Second-order bounds on the C2–C3 spin correlation in ClCHCHCHCH₂

C₄H₅Cl is the planar all-trans zigzag Cl–CH–CH–CH–CH₂, numbered 1 to 5 in that order. Its chain bonds lie in the yz plane at ±30° to +y, with the even atoms towards +z, and all its angles are 120°. It has Cl1–C2 = 1.74, C2–C3 = 1.35, C3–C4 = 1.46, C4–C5 = 1.35 and C–H = 1.09 Å. Ĥ is the Coulomb Hamiltonian of 6 π electrons (40 more are frozen) in 5 orbitals: π₁² π₂² π₃² of Hartree–Fock (RHF) in cc-pVDZ, and the 2 virtual π combinations closest to the STO-3G space. Its rounded integrals define a finite-basis problem, not the continuum one. Energies are in Eh, with totals counted from E(RHF) = −613.852 Eh. The Fock levels are π₁ −0.513 (57% on Cl1), π₂ −0.435 (32% on C4), π₃ −0.320 (29% on C5), π₄ 0.196 and π₅ 0.362 (36% on C4). Percentages are uncertified weights of orbitals on atoms and, below, of vectors in excitations i → a of the RHF determinant (only the largest are listed).

ψ is the lowest of 50 ¹A′ states (in Cs), and A is the C2–C3 spin correlation, the scalar product of the π spins on the two atoms. Operators are projected on these states. Atomic orbitals are the valence STO-3G functions, projected on the active orbitals and Löwdin-orthogonalized. Enclose ⟨A⟩ in ψ with a width quadratic in the error of the trial states φ: the normalized Møller–Plesset wavefunctions through a given order. A sharp floor under the second level may be used. Bounds are rounded outwards. Widths are taken from the printed bounds; other table entries, intermediate steps and diagnostics use unrounded values.

As exceptions, shares of the width and ratios quoted in the text come from the printed numbers. The bound s on the sine of φ's angle to ψ is rounded up.

On the ¹A′ states, verified factorizations give A₋ = −0.75 ≤ A ≤ A₊ = 0.25. The second ¹A′ level (24% π₃² → π₄²), rounded down, is β = 0.279. A verified Cholesky factorization of Ĥ − β plus a rank-one term proves that only ψ lies below it (this step needs the whole matrix, and is not timed below). Let E and a be the means in φ, r = (Ĥ − E)φ, σ = ‖r‖ and f = (A − a)φ. By Temple and Eckart, the sine of φ's angle to ψ is at most s = σ/√(σ² + (β − E)²).

For x ⊥ φ, subtracting [Ĥ, |x⟩⟨φ| − |φ⟩⟨x|] from A leaves ⟨A⟩ unchanged since ψ is an eigenstate (the hypervirial theorem). In φ, the mean becomes a′ = a − 2⟨r, x⟩ and the spread ρ = ‖f − Kx‖, where K is Ĥ − E projected off φ. Splitting ψ along and across φ then puts ⟨A⟩ between a′ ∓ 2sρ + s²(A∓ − a′ ∓ 2σ‖x‖), and solving Kx ≈ f removes the term linear in s.

Order 4 has E = −0.0517 and σ = 0.01147, so s = 0.01147/√(0.01147² + 0.3307²) ≈ 0.0347. It has a = −0.44542, ‖f‖ = 0.3710 and ⟨r, f⟩ = 0.00167. On f, K has mean 0.70764 and root mean square 0.73576, so the best multiple is x = (0.70764/0.73576²) f = 1.31 f, with ρ = 0.3710×√(1 − (0.70764/0.73576)²) ≈ 0.102. With x minimizing ρ among m vectors f, Kf, …:
m | ms | ρ | ‖x‖ | a′ | 2sρ | lower | upper
0 | – | 0.371 | 0 | −0.44542 | 0.0257 | −0.472 | −0.418
1 | 0.4 | 0.102 | 0.485 | −0.44979 | 0.00704 | −0.458 | −0.441
2 | 0.9 | 0.0397 | 0.571 | −0.44996 | 0.00275 | −0.4531 | −0.4463
4 | 1 | 0.00841 | 0.609 | −0.44951 | 0.000583 | −0.4505 | −0.4480
8 | 2 | 0.000385 | 0.612 | −0.44940 | 2.67×10⁻⁵ | −0.4499 | −0.4485
16 | 3 | 5.49×10⁻⁷ | 0.612 | −0.44940 | 3.80×10⁻⁸ | −0.4498 | −0.4485

At m = 8 the bounds are −0.44940 − 2.67×10⁻⁵ − 0.00120×(0.301 + 0.014) and −0.44940 + 2.67×10⁻⁵ + 0.00120×(0.699 + 0.014). The two terms in ρ are then 3.8% of the width, against 95% at m = 0. The last x is 19% π₂ → π₄, 12% π₃ → π₅ and 9.9% π₁ π₃ → π₄ π₅, and its largest contributions to a′ − a are −0.00083 (π₂ π₃ → π₄ π₅), −0.00067 (π₁ π₃ → π₄ π₅) and −0.00053 (π₂² π₃² → π₄² π₅²).

Diagonalization gives −0.4493535, from which these errors are counted. Each row uses the first m within 15% of its best width, and the last column divides its width by 0.127, the distance from RHF's −0.322 to the uncertified true −0.449 (A₋ or A₊ marks a bound no better than that):
φ | dimension | σ | s | error of a | of the last a′ | width at m = 0 | m used | lower | upper | relative width
RHF | 1 | 0.192 | 0.567 | 0.13 | −0.015 | 1.0 | 4 | −0.66 | −0.14 | 4.1
order 1 | 28 | 0.0890 | 0.269 | 0.059 | −0.0023 | 0.48 | 4 | −0.488 | −0.388 | 0.79
order 2 | 50 | 0.0442 | 0.134 | 0.027 | −0.00048 | 0.22 | 8 | −0.457 | −0.436 | 0.17
order 3 | 50 | 0.0226 | 0.0684 | 0.011 | −0.00013 | 0.12 | 8 | −0.4511 | −0.4460 | 0.040
order 4 | 50 | 0.0115 | 0.0347 | 0.0039 | −4.7×10⁻⁵ | 0.054 | 8 | −0.4499 | −0.4485 | 0.011
order 6 | 50 | 0.00273 | 0.00825 | −6.0×10⁻⁶ | −7.4×10⁻⁶ | 0.013 | 16 | −0.449382 | −0.449312 | 0.00055
order 8 | 50 | 0.000625 | 0.00189 | −0.00027 | −9.8×10⁻⁷ | 0.0029 | 16 | −0.4493556 | −0.4493519 | 2.9×10⁻⁵

From order 1 to order 8, s falls 140-fold, the plain width 170-fold and the corrected one 27000-fold. The RHF value, −0.32169645, is first excluded by order 1, and order 8 proves that correlation in this space lowers ⟨A⟩ by 0.1276554 to 0.1276592. ⟨A⟩ is negative, as RHF is the first to prove. Since separable states of two orbitals cannot go below −1/4, these two are entangled.

Changing C2–C3 from 1.35 Å, with new orbitals, order 8 gives:
C2–C3 | RHF | range | s | m | ρ | a′ | lower | upper
1.20 Å | −0.33 | [−0.75, 0.25] | 0.0012 | 16 | 1.9×10⁻⁷ | −0.4382650 | −0.4382655 | −0.4382641
1.50 Å | −0.31 | [−0.75, 0.25] | 0.0030 | 16 | 9.5×10⁻⁷ | −0.4610199 | −0.4610225 | −0.4610135
1.60 Å | −0.31 | [−0.75, 0.25] | 0.0039 | 16 | 1.2×10⁻⁶ | −0.468757 | −0.468761 | −0.468745

So ⟨A⟩ falls at each step from 1.20 Å to 1.60 Å.